Two-sided bounds on the π ionization energies of aniline

Aniline, C₆H₇N, is the planar ring C(NH₂)–CH–CH–CH–CH–CH, numbered 1 to 6 in that order, with N7 on C1. The ring atoms lie on a circle in the yz plane, with z pointing from its centre to C1 and numbers increasing from +z towards +y, and outside bonds are radial (120° angles within substituents). Its bonds, and their symmetric copies, are C1–C2 = 1.41, C2–C3 = 1.39, C3–C4 = 1.40, C1–N7 = 1.38, N–H = 1.01 and C–H = 1.09 Å. Ĥ is the Coulomb Hamiltonian of 8 π electrons (42 more are frozen) in 7 orbitals: π₁² π₂² π₃² π₄² of Hartree–Fock (RHF) in cc-pVDZ, and the 3 virtual π combinations closest to the STO-3G space. Its rounded integrals define a finite-basis problem, not the continuum one. Energies are in eV, with totals counted from E(RHF) = −285.754 Eh. The Fock levels are π₁ −14.33 (30% on N7), π₂ −11.89 (40% on N7), π₃ −9.03 (27% each on C2 and C6), π₄ −7.54 (29% on C4), π₅ 6.80 (27% each on C3 and C5), π₆ 7.21 (36% on C1) and π₇ 13.04 (19% on C1). Percentages are uncertified weights of orbitals on atoms and, below, of vectors in excitations i → a of the RHF determinant (only the largest are listed).

ψ is the lowest of 260 ¹A₁ states (in C₂v). Bound the vertical ionization energies I₁ ≤ I₂ ≤ …, counted within each symmetry, to ²B₁ and ²A₂ states of C₆H₇N⁺ in the same orbitals, with trial spaces of up to n + 1 holes and n particles (1h, 2h1p, …) and sharp floors under higher levels. Bounds are rounded outwards. Widths are taken from the printed bounds; other table entries, intermediate steps and diagnostics use unrounded values.

As exceptions, the intervals for I + ε and comparisons between bounds come from the printed numbers. In the tables, the Ritz value θ₁ is an upper bound, and so is rounded up.

A converged Temple bound fixes ψ's energy at −1.7285. Counted from there, Ritz values θ_j are upper bounds on I_j. Let W be the Gram matrix of their residuals, with W₁₁ = σ₁². Let β_m be level m + 1, rounded down after an untimed diagonalization and proved by a Cholesky factorization, so that I_(m+1) ≥ β_m. If θ_m < β_m, the eigenvalues of the m×m matrix θ_j δ_jk − W_jk/√((β_m − θ_j)(β_m − θ_k)) are lower bounds on I₁ to I_m (Lehmann; Temple for m = 1).

²B₁ has 404 states, beginning with 89% π₄ hole, 77% π₂ hole, 63% π₁ hole and 56% π₄² → π₆, and β₁ = 10.84, β₂ = 12.76 and β₃ = 13.89. The bare π₄ hole has θ = 7.539 + 1.728, and 30% of its variance is from 2h1p terms; its largest part is 12% π₃² π₄ → π₅². At 3h2p, θ₁ = 7.454, θ₂ = 10.997, W₁₁ = 3.541, W₂₂ = 5.039 and |W₁₂| = 0.8102. Temple gives I₁ ≥ 7.454 − 3.541/(10.84 − 7.454) ≈ 6.40. For m = 2 the diagonal is 7.454 − 3.541/5.306 = 6.79 and 10.997 − 5.039/1.763 = 8.14, and the coupling 0.8102/√(5.306×1.763) = 0.265, so I₁ ≥ 6.73 and I₂ ≥ 8.18.
space | size | ms | θ₁ | σ₁ | I₁ ≥ (m = 1) | I₁ ≥ (m = 2) | I₁ ≥ (m = 3) | I₂ without β₁ | I₃ without β₂
1h | 3 | 1 | 9.27 | 6.12 | −14.56 | – | – | ≤ 13.63 | ≤ 16.06
2h1p | 29 | 1 | 8.54 | 5.18 | −3.12 | −41.32 | – | [2.23, 12.23] | ≤ 14.27
3h2p | 127 | 3 | 7.46 | 1.88 | 6.40 | 6.73 | 5.16 | [8.18, 11.00] | [9.38, 13.02]
4h3p | 277 | 7 | 7.39 | 1.17 | 6.99 | 7.12 | 7.16 | [10.17, 10.89] | [11.11, 12.82]
5h4p | 375 | 12 | 7.3605 | 0.228 | 7.3454 | 7.3507 | 7.3524 | [10.819, 10.846] | [12.60, 12.77]
6h5p | 401 | 14 | 7.3598 | 0.106 | 7.3565 | 7.3576 | 7.3580 | [10.8385, 10.8442] | [12.742, 12.763]
At 5h4p, m = 3 is 1.9 times as tight as Temple. At 3h2p, m = 3 is 2.2 times looser than Temple.

²A₂ has 380 states, beginning with 88% π₃ hole, 48% π₄² → π₅, 34% π₃² → π₅ and 24% π₃ π₄ → π₆, and β₁ = 14.35, β₂ = 15.64 and β₃ = 16.29. The bare π₃ hole has θ = 9.030 + 1.728, and 31% of its variance is from 2h1p terms; its largest part is 9.4% π₃ π₄² → π₆². At 2h1p, Temple gives I₁ ≥ 9.921 − 4.923²/(14.35 − 9.921) ≈ 4.44.
space | size | ms | θ₁ | σ₁ | I₁ ≥ (m = 1) | I₁ ≥ (m = 2) | I₁ ≥ (m = 3)
1h | 1 | 0.7 | 10.76 | 5.89 | 1.10 | – | –
2h1p | 23 | 1 | 9.93 | 4.92 | 4.44 | – | –
3h2p | 117 | 2 | 8.97 | 1.73 | 8.41 | −3.03 | –
4h3p | 263 | 7 | 8.91 | 0.944 | 8.74 | 8.76 | 8.77
5h4p | 357 | 11 | 8.8870 | 0.152 | 8.8827 | 8.8834 | 8.8838
6h5p | 379 | 12 | 8.8867 | 0.0431 | 8.8862 | 8.8863 | 8.8863
At 5h4p, m = 3 is 1.3 times as tight as Temple. At 3h2p, m = 2 is 21 times looser than Temple.

The best bounds, including those from β, compare with Koopmans' theorem (ε is the Fock level, as rounded) as follows, for the distinct tabulated levels enclosed to within 2 eV:
state | largest part | I | width/I | Koopmans' −ε | I + ε
1 ²B₁ | 89% π₄ hole | [7.3580, 7.3598] | 0.024% | 7.54 | [−0.1820, −0.1802]
1 ²A₂ | 88% π₃ hole | [8.8863, 8.8867] | 0.0045% | 9.03 | [−0.1437, −0.1433]
2 ²B₁ | 77% π₂ hole | [10.84, 10.8442] | 0.039% | 11.89 | [−1.0500, −1.0458]
3 ²B₁ | 63% π₁ hole | [12.76, 12.763] | 0.024% | 14.33 | [−1.570, −1.567]